A lower bound on the ⁵S° energy of Cr²⁰⁺, starting from three moments of the distance between electrons

In Cr²⁰⁺, N = 4 electrons move around a fixed nucleus of charge Z = 24. In atomic units their nonrelativistic Hamiltonian is H = Σ h_i + Σ 1/r_ij, with h = −½∇² − Z/r and the second sum over the 6 pairs. We bound E, the lowest energy with total spin S = 2, orbital angular momentum L = 0 and odd parity, in the continuum and not just in a basis set. H conserves those and the z components of S and L, so we fix them all. States and levels of H always mean those of this sector. Working is shown rounded, but the final bounds have been verified in interval arithmetic from the exact integrals. Bounds on E are rounded outwards, and the windows between them come from the printed numbers. Some other working uses unrounded values, so its last digits may not match, and a number printed as zero may only be small.

Shells and pairs
The levels of h are −Z²/2n², which is −288 for the K shell (1s) and −72 for the L shell (2s and 2p). Call everything orthogonal to them external, or X. There h ≥ −Z²/18 = −32.00. All the spins are parallel, so the K shell holds at most one electron. The lowest occupation of the shells is KL³, with a one-electron energy of −(7/8)Z² = −504. Its only ⁵S° term comes from the configuration 1s 2p³.

The mean of any function of r₁₂ in a pair state is a combination of the direct and exchange radial integrals F^k and G^k of its k-th Legendre component. For Z = 1 these are:
integral | r₁₂ | 1/r₁₂ | 1/r₁₂²
F⁰(1s,2s) | 1007/162 | 17/81 | 0.09007
G⁰(1s,2s) | −896/19683 | 16/729 | 512/10935
F⁰(1s,2p) | 2549/486 | 59/243 | 0.08833
G¹(1s,2p) | −896/2187 | 112/2187 | 256/3645
F⁰(2s,2p) | 2001/256 | 83/512 | 17/420
G¹(2s,2p) | −837/256 | 45/512 | 3/56
F⁰(2p,2p) | 1815/256 | 93/512 | 11/210
F²(2p,2p) | −165/256 | 45/512 | 2/21

They scale as 1/Z, Z and Z². Here are the pair states at Z = 24, with the mean number of pairs that the ⁵S° term has in each.
pair | number | integrals | ⟨r₁₂⟩ | ⟨1/r₁₂⟩ | ⟨1/r₁₂²⟩
1s2s ³S | 0 | F⁰ − G⁰ | 0.2609 | 4.510 | 24.91
1s2p ³P° | 3 | F⁰ − (1/3)G¹ | 0.2242 | 5.417 | 37.39
2s2p ³P° | 0 | F⁰ − (1/3)G¹ | 0.3711 | 3.188 | 13.03
2p² ³P | 3 | F⁰ − (1/5)F² | 0.3008 | 3.938 | 19.20

The upper bound
Summed over the pairs, the repulsion is 3·5.417 + 3·3.938 = 28.06, so the hydrogenic state has the energy −475.94. With Z − q in place of Z in its orbitals, it has −(7/8)(Z² − q²) + 1.169(Z − q). That is least at q = 0.668, and gives E ≤ −476.32. Hydrogenic orbitals with the separate charges 23.9 for 1s and 22.6 for 2p give E ≤ −476.66.

A first lower bound
Bazley's inequality says that 1/r₁₂ ≥ Π(Π r₁₂ Π)⁻¹Π for any projector Π on pair states. For each pair we may choose Π according to where the other electrons are, since that commutes with everything that acts on the pair. Take Π to project on the KL or LL pair states, whichever makes the number of K electrons 1, and Π = 0 if neither does. The resulting Hamiltonian conserves the occupation of the shells. With one K electron, each pair within the K and L shells keeps a repulsion of 1/⟨r₁₂⟩. All other pairs keep nothing.

In KL³ the repulsion kept is 3·4.460 + 3·3.325 = 23.35, which gives an energy of −480.65. In KL²X, the K and L electrons must have spin 3/2. Of such terms, 1s 2s 2p ⁴P° keeps the least repulsion, 3.833 + 4.460 + 2.695 = 10.99. In the same way, each other occupation that occurs in the sector has a floor under its energy.
occupation | one-electron energy ≥ | lowest term | repulsion kept | floor
KL²X | −464.00 | 1s 2s 2p ⁴P° | 10.99 | −453.01
KLX² | −424.00 | 1s 2s ³S | 3.83 | −420.17
L⁴ | −288.00 | – | 0 | −288.00
L³X | −248.00 | – | 0 | −248.00
L²X² | −208.00 | – | 0 | −208.00
Of the remaining occupations that symmetry doesn't rule out, KX³ has the lowest floor, −384.00.
Every floor is higher, so E ≥ −480.65.

Spending the spare energy
The other occupations have energy to spare, and we can trade it for more repulsion in the lowest one. Write V = 1/r₁₂, W = Π(Π r₁₂ Π)⁻¹Π and Q = 1 − Π. Bazley's inequality loses Δ = ΠVΠ − W. For any operator Y, expanding (1 − r₁₂Y)†V(1 − r₁₂Y) ≥ 0 gives V ≥ Y + Y† − Y†r₁₂Y. With Y = (1 − τ)W + τVΠ, that is V ≥ ΠVΠ − (1 − τ)²Δ + τ(QVΠ + ΠVQ). The last term takes the pair out of Π, and we remove it by completing a square with any κ > 0:
V ≥ ΠVΠ − (1 − τ)²Δ − τ²σ²/κ − κQ, where σ² = ΠV²Π − (ΠVΠ)².
The best τ is Δκ/(Δκ + σ²), which recovers τΔ. In return, a pair that is outside Π now attracts with strength κ. We use this only where the other electrons' shells are those of KL³ less a pair in Π, with its own κ and τ for KL and LL pairs, and keep Bazley's inequality elsewhere.

For example, 1s2p ³P° has Δ = 5.417 − 1/0.2242 = 0.958 and σ² = 37.39 − 5.417² = 8.04. For small κ a class of pairs recovers about κΔ²/σ². Q can be divided as well. Let a pair with both electrons external pay κ′ in place of κ. If σ′² is the share of σ² that comes from such states, then σ²/κ becomes (σ² − σ′²)/κ + σ′²/κ′. Finding σ′² takes further exact integrals, beyond the three moments. Summed over the pairs:
pairs | Δ | σ² | σ′² | Δ²/σ²
KL | 2.87 | 24.1 | 7.57 | 0.34
LL | 1.84 | 11.1 | 6.23 | 0.30

Each other occupation pays for every pair whose removal leaves the same shells as removing a pair from KL³. Its spare energy, the height of its floor above −480.65, has to cover both that payment and the gain in the bound.
occupation | spare energy | payment
KL²X | 27.63 | κ_KL + 2κ_LL
KLX² | 60.48 | κ′_LL
L⁴ | 192.6 | 6κ_KL
L³X | 232.6 | 3κ_KL
L²X² | 272.6 | κ′_KL

The occupation with the least to spare for each payment is KL²X. A unit of its spare energy buys at first 0.34 from KL pairs or 0.30/2 = 0.15 from LL pairs, if κ′ = κ. We optimize the prices in several forms, to two digits, and note which occupation has the least left over.
form | κ_KL | κ_LL | κ′_KL | κ′_LL | least left over | gain
all equal | 8.3 | 8.3 | 8.3 | 8.3 | KL²X | 2.49
only KL pairs | 25 | 0 | 25 | 0 | KL²X | 2.15
only LL pairs | 0 | 13 | 0 | 13 | KL²X | 1.26
κ′ = κ in each class | 14 | 5.1 | 14 | 5.1 | KL²X | 2.64
all free | 14 | 5 | 260 | 57 | KLX² | 3.18

The proof
KL pairs: σ²/κ is 16.6/14 + 7.57/260 = 1.21, so take τ = 0.70 ≈ 2.87/(2.87 + 1.21). The loss is 0.30²·2.87 + 0.70²·1.21 = 0.852.
LL pairs: σ²/κ is 4.85/5 + 6.23/57 = 1.08, so take τ = 0.63 ≈ 1.84/(1.84 + 1.08). The loss is 0.37²·1.84 + 0.63²·1.08 = 0.680.
So KL³ keeps a repulsion of 28.06 − 1.53 = 26.53, for an energy of −477.47. After paying, the lowest other floors are −420.17 − 57 = −477.17 for KLX², −453.01 − 14 − 2·5 = −477.01 for KL²X and −208.00 − 260 = −468.00 for L²X².

Result
−477.47 ≤ E ≤ −476.66. The window of 0.81 is 2.9% of the hydrogenic state's repulsion, where Bazley's inequality alone left 3.99. For comparison, the hydrogenic 1s 2s 2p² ⁵P has a repulsion of 1.069Z, so with q = 0.611 its energy is at most −478.66. That proves that the lowest ⁵S° state lies at least 1.19 above the lowest ⁵P state.